28 strictly correlated electrons in a power-law cloud

In continuous three-dimensional space, 28 electrons have a density ρ ∝ (1 + r²/4)⁻⁵. Pairs at distance d repel with w = 1/d. V is the least mean repulsion of any plan, a joint distribution of the 28 positions with density ρ.

Bounds on V are rounded outwards (lower ones down, upper ones up), and percentages come from the printed numbers unless stated otherwise.

A first bound uses only ∫r²ρ = 28·2.4 = 67.2. As Σ_{i<j} d² = 28Σ|r_i|² − |Σr_i|², the mean d² of the 378 pairs is at most (2/27)·67.2 ≈ 4.98, and since w is falling and convex in d², V is at least 378 times w at that d²: V ≥ 169.

Upper bounds. The mean number N(r) within r is 1, 2, … at r = 0.389, 0.501, 0.586, 0.658, 0.723, 0.783, 0.840, 0.895, 0.949, 1.00, 1.06, 1.11, 1.17, 1.22, 1.28, 1.34, 1.41, 1.47, 1.55, 1.63, 1.72, 1.82, 1.93, 2.07, 2.25, 2.51, 2.94. Cut ρ into 2800 thin shells of equal weight, deal them into 100 equally likely configurations, optimize each one's angles and rotate it at random. Placing electrons at N(r) = t, 1 + t, 2 + t, … for 0 < t < 1 gives V ≤ 230.322, the zigzag t, 2 − t, 2 + t, 4 − t, 4 + t, … gives 230.243, and annealing the deal gives 230.148 (25 s).

Lower bounds. Suppose w ≥ g = u(r) + u(r′) + Σ_{l≤L} K_l(r, r′) P_l(cos θ) at all radii and mutual angles θ, where each kernel K_l is positive semidefinite. Summed over all pairs and self-pairs, its term is a sum of squared multipole moments, which average at least those of ρ (zero for l > 0). So V ≥ 27∫ρu + ½∬ρρK₀ − ½Σ∫ρK_l(r, r). A semidefinite program finds g in 22 radial splines, and interval arithmetic checks it everywhere, lowering it slightly where needed. Gaps to the best plan are relative to its repulsion:
L | unknowns | V ≥ | gap | time | g at r = r′ = 1.2
0 | 253 | 160.726 | 30% | 5 s | 0.417
1 | 506 | 211.262 | 8.2% | 11 s | 0.589 + 0.275 cos θ
2 | 759 | 222.575 | 3.3% | 17 s | 0.643 + 0.351 cos θ + 0.125 P₂
3 | 1012 | 227.936 | 0.96% | 17 s | 0.682 + 0.425 cos θ + 0.214 P₂ + 0.084 P₃
4 | 1265 | 229.412 | 0.32% | 27 s | 0.702 + 0.466 cos θ + 0.268 P₂ + 0.129 P₃ + 0.041 P₄
6 | 1771 | 229.924 | 0.097% | 40 s | 0.718 + 0.500 cos θ + 0.315 P₂ + 0.175 P₃ + 0.081 P₄ + 0.028 P₅ + 0.005 P₆
8 | 2277 | 229.939 | 0.091% | 81 s | 0.717 + 0.500 cos θ + 0.314 P₂ + 0.174 P₃ + 0.080 P₄ + 0.028 P₅ + 0.004 P₆
Terms of g under 0.0005 in size are left out.

So 229.939 ≤ V ≤ 230.148. What follows is uncertified. In the best plan, multipole fluctuations account for 4% of the unrounded gap (l = 1), 4% (l = 2), 4% (l = 3), 6% (l = 4), 3% (l = 5) and 4% (l = 6). The rest is any other l, w − g on the plan's pairs, and discretization.

The bound's derivative approximates the Kantorovich potential v = δV/δρ; a trap −v would balance the repulsion. The last three columns are averages over the best plan, for an electron at r and for the count within r:
r | N(r) | ρ | v − v(4.1) | r² × outward force | distance to nearest neighbour | count's variance
0.22 | 0.20 | 4.3 | 18.4 | 0.17 | 0.69 | 0.2
0.32 | 0.58 | 4.0 | 18.0 | 0.51 | 0.70 | 0.2
0.63 | 3.59 | 2.8 | 16.0 | 3.11 | 0.70 | 0.6
0.81 | 6.47 | 2.1 | 14.5 | 5.57 | 0.75 | 0.6
0.98 | 9.58 | 1.5 | 13.0 | 8.18 | 0.79 | 1.0
1.1 | 11.81 | 1.2 | 12.0 | 10.06 | 0.85 | 0.9
1.3 | 15.33 | 0.78 | 10.4 | 13.07 | 0.95 | 1.2
1.5 | 18.37 | 0.49 | 8.95 | 15.69 | 1.0 | 1.7
1.8 | 21.85 | 0.23 | 7.04 | 18.74 | 1.2 | 0.5
2.1 | 24.17 | 0.11 | 5.47 | 20.85 | 1.4 | 1.1
3.3 | 27.42 | 0.0064 | 1.49 | 24.69 | 2.3 | 0.2
4.1 | 27.81 | 0.0012 | 0 | 25.78 | 2.9 | 0.2

How closely the rounded series for g follow w at r = r′ = 1.2:
θ | w | L = 2 | L = 4 | L = 8
15° | 3.192 | 1.094 | 1.525 | 1.694
30° | 1.610 | 1.025 | 1.316 | 1.397
45° | 1.089 | 0.922 | 1.059 | 1.075
60° | 0.833 | 0.803 | 0.833 | 0.832
75° | 0.684 | 0.684 | 0.677 | 0.682
90° | 0.589 | 0.581 | 0.583 | 0.589
105° | 0.525 | 0.502 | 0.525 | 0.524
120° | 0.481 | 0.452 | 0.480 | 0.480
150° | 0.431 | 0.417 | 0.425 | 0.430
180° | 0.417 | 0.417 | 0.416 | 0.413

Each program's dual is a relaxed pair distribution. In any plan 28 + 2⟨Σ_{i<j} P_l(cos θ)⟩ is a mean square, but these distributions need to keep it nonnegative only for l ≤ L:
l | L = 2 | L = 4 | L = 8 | plan
1 | 0.2 | 0.04 | 0.1 | 0.1
2 | 0.3 | 1.3 | 1.1 | 1.5
3 | −352 | 0.8 | 1.9 | 0.8
4 | 269 | 8 | 5 | 6
5 | 17 | −163 | 17 | 15
6 | 254 | 188 | 7 | 9